Ground-state phase diagram of the hard-core lattice gas on the square lattice

The infinite square lattice consists of the integer points (x, y), with metric R² = x² + y². Each site has an occupation n = 0 or 1, and H = Σ V nᵢnⱼ − Σ μ nᵢ, counting each pair once, with couplings labelled by symmetry class. No two particles may form a pair of class 1 or 2.

class | R² | example | pairs per site
1 | 1 | (0,0) to (1,0) | 2
2 | 2 | (0,0) to (1,1) | 2
3 | 4 | (0,0) to (2,0) | 2
5 | 8 | (0,0) to (2,2) | 2
6 | 9 | (0,0) to (3,0) | 2

Bound the ground-state energy per site, E₀, for all real V₃, V₅, V₆ and μ.

With spatial averages θ = ⟨n⟩ and P = ⟨nᵢnⱼ⟩, the energy per site is E = −μθ + 2V₃P₃ + 2V₅P₅ + 2V₆P₆. An inequality that holds in every state of a small cluster can be averaged over all the cluster's symmetry images. That makes it a linear constraint on these moments in any configuration, periodic or not. Below, a, b, c, … are the values on a cluster's sites, in order, and brackets give the classes of their pairs.

On the straight row a (0,0), b (1,0), c (3,0) [ab excluded; bc in class 3; ac in 6], the integer N = a+b−c has ⟨N⟩ = θ and ⟨N²⟩ = 3θ − 2P₃ − 2P₆, so N(N−1) ≥ 0 gives L₁ = θ − P₃ − P₆ ≥ 0.
On the right triangle a (0,0), b (2,0), c (0,2) [ab, ac in 3; bc in 5], (b+c−a)(b+c−a−1) ≥ 0 gives L₂ = θ − 2P₃ + P₅ ≥ 0.
On a (−2,0), b (1,0), c (0,1), d (0,2) [bc, cd excluded; ac, bd in a further class 4, with R² = 5; ad in 5; ab in 6], N = b+c+d−a has ⟨N⟩ = 2θ and ⟨N²⟩ = 4θ − 2P₅ − 2P₆, so N(N−1) ≥ 0 gives L₃ = θ − P₅ − P₆ ≥ 0.
On a (0,0), b (1,0), c (2,0), d (−1,1), e (0,1), f (1,1), g (2,1), k (0,2), l (1,2), add these lines, whose means follow the arrows:
  −(a + b + e + f + l) → −5θ
  ak + bl → 2P₃
  −ck → −P₅
  −dg → −P₆
  al − gk → 0, in class 4
Over 31 allowed states the least sum is −1, so L₄ = 1 − 5θ + 2P₃ − P₅ − P₆ ≥ 0.
On the sites of L₄, add:
  2k − (a + b + d + e + f + g + l) → −5θ
  ak + bl + df + eg → 4P₃
  −3ck → −3P₅
  dg → P₆
  ag + al + bd + dl − 2(bk + gk) → 0, in class 4
Over 31 allowed states the least sum is −1, so L₅ = 1 − 5θ + 4P₃ − 3P₅ + P₆ ≥ 0.
On a (0,−1), b (1,−1), c (−1,0), d (0,0), e (1,0), f (2,0), g (−1,1), k (0,1), l (1,1), m (2,1), o (0,2), p (1,2), add:
  −(d + e + k + l) → −4θ
  −(ao + bp + cf + gm) → −4P₆
Over 79 allowed states the least sum is −1, so L₆ = 1 − 4θ − 4P₆ ≥ 0.
On a (1,−1), b (0,0), c (1,0), d (2,0), e (−1,1), f (0,1), g (1,1), k (2,1), l (3,1), m (0,2), o (1,2), p (2,2), r (1,3), add:
  −(b + d + g + m + p) → −5θ
  bd + bm + dp + mp − (co + fk) → 2P₃
  bp + dm → 2P₅
  −(ao + cr + ek + fl) → −4P₆
Over 123 allowed states the least sum is −1, so L₇ = 1 − 5θ + 2P₃ + 2P₅ − 4P₆ ≥ 0.
On a (0,−1), b (1,−1), c (2,−1), d (−1,0), e (0,0), f (1,0), g (2,0), k (−1,1), l (0,1), m (1,1), o (2,1), p (3,1), r (−1,2), s (0,2), t (1,2), u (2,2), v (1,3), add:
  2u − (f + l) − 2(e + m) → −4θ
  −(ft + lo) → −2P₃
  −2eu → −2P₅
  −(fv + lp) − 2(as + bt + cu + dg + ko + ru) → −14P₆
  2(ce + er) − (fs + fu + gl + lu) → 0, in class 4
Over 479 allowed states the least sum is −2, so L₈ = 1 − 2θ − P₃ − P₅ − 7P₆ ≥ 0.

These, with the obvious P₃ ≥ 0, P₅ ≥ 0 and P₆ ≥ 0, enclose a polytope with 8 vertices. As E is linear, its least value at a vertex bounds E₀ from below.

vertex | k with Lₖ = 0 | θ | P₃ | P₅ | P₆ | E
I | 1, 2, 3 | 0 | 0 | 0 | 0 | 0
II | 1, 2, 3, 4, 5, 6, 8 | 1/4 | 1/4 | 1/4 | 0 | (2V₃ + 2V₅ − μ)/4
III | 2, 4, 6, 7 | 1/4 | 1/8 | 0 | 0 | (V₃ − μ)/4
IV | 4, 5, 7 | 1/5 | 0 | 0 | 0 | −μ/5
V | 1, 2, 6, 7, 8 | 1/6 | 1/12 | 0 | 1/12 | (V₃ + V₆ − μ)/6
VI | 3, 4, 5, 6, 7, 8 | 1/6 | 0 | 1/12 | 1/12 | (V₅ + V₆ − μ)/6
VII | 3, 5 | 1/8 | 0 | 1/8 | 0 | (2V₅ − μ)/8
VIII | 1, 3, 7, 8 | 1/9 | 0 | 0 | 1/9 | (2V₆ − μ)/9

Periodic structures realize these:
I: the empty lattice.
II: particles only at (0,0), with periods (2,0), (0,2) (4-site 2×2 cell).
III: particles only where 2x + y ≡ 0 mod 4 (4-site cell).
IV: particles only where 2x − y ≡ 0 mod 5 (5-site √5×√5 cell).
V: particles only where 3x + 2y ≡ 0 mod 6 (6-site cell).
VI: particles only where 2x − y ≡ 0 mod 6 (6-site cell).
VII: particles only at (0,0), with periods (2,2), (2,−2) (8-site 2√2×2√2 cell).
VIII: particles only at (0,0), with periods (3,0), (0,3) (9-site 3×3 cell).

As all 8 are realized, the bound is always exact. A realized vertex is a ground state wherever no adjacent vertex (in brackets) is lower, for example:
VI: 6V₃ + 4V₅ ≥ 2V₆ + μ (II), 3V₃ ≥ 2V₅ + 2V₆ + μ (III), 5V₅ + 5V₆ + μ ≤ 0 (IV), V₃ ≥ V₅ (V), 2V₅ + μ ≥ 4V₆ (VII), V₆ + μ ≥ 3V₅ (VIII).
VII: μ ≥ 2V₅ (I), 4V₃ + 2V₅ ≥ μ (II), 10V₅ + 3μ ≤ 0 (IV), 4V₆ ≥ 2V₅ + μ (VI).
VIII: μ ≥ 2V₆ (I), 18V₃ + 18V₅ ≥ 8V₆ + 5μ (II), 5V₆ + 2μ ≤ 0 (IV), 3V₃ ≥ V₆ + μ (V), 3V₅ ≥ V₆ + μ (VI).

The last table starts from the box in which each moment has its own range, and admits the Lₖ by cluster size. It counts the region's vertices and those that a structure realizes. The searches whose results were kept took 0.4 s, with candidate clusters and inequalities already listed.

inequalities | vertices | realized | relative volume
none | 16 | 1 | 10800
up to 3 sites | 9 | 1 | 1690
up to 4 sites | 7 | 1 | 791
up to 9 sites | 8 | 6 | 1.28
up to 12 sites | 9 | 7 | 1.04
up to 13 sites | 9 | 8 | 1.01
up to 17 sites | 8 | 8 | 1.00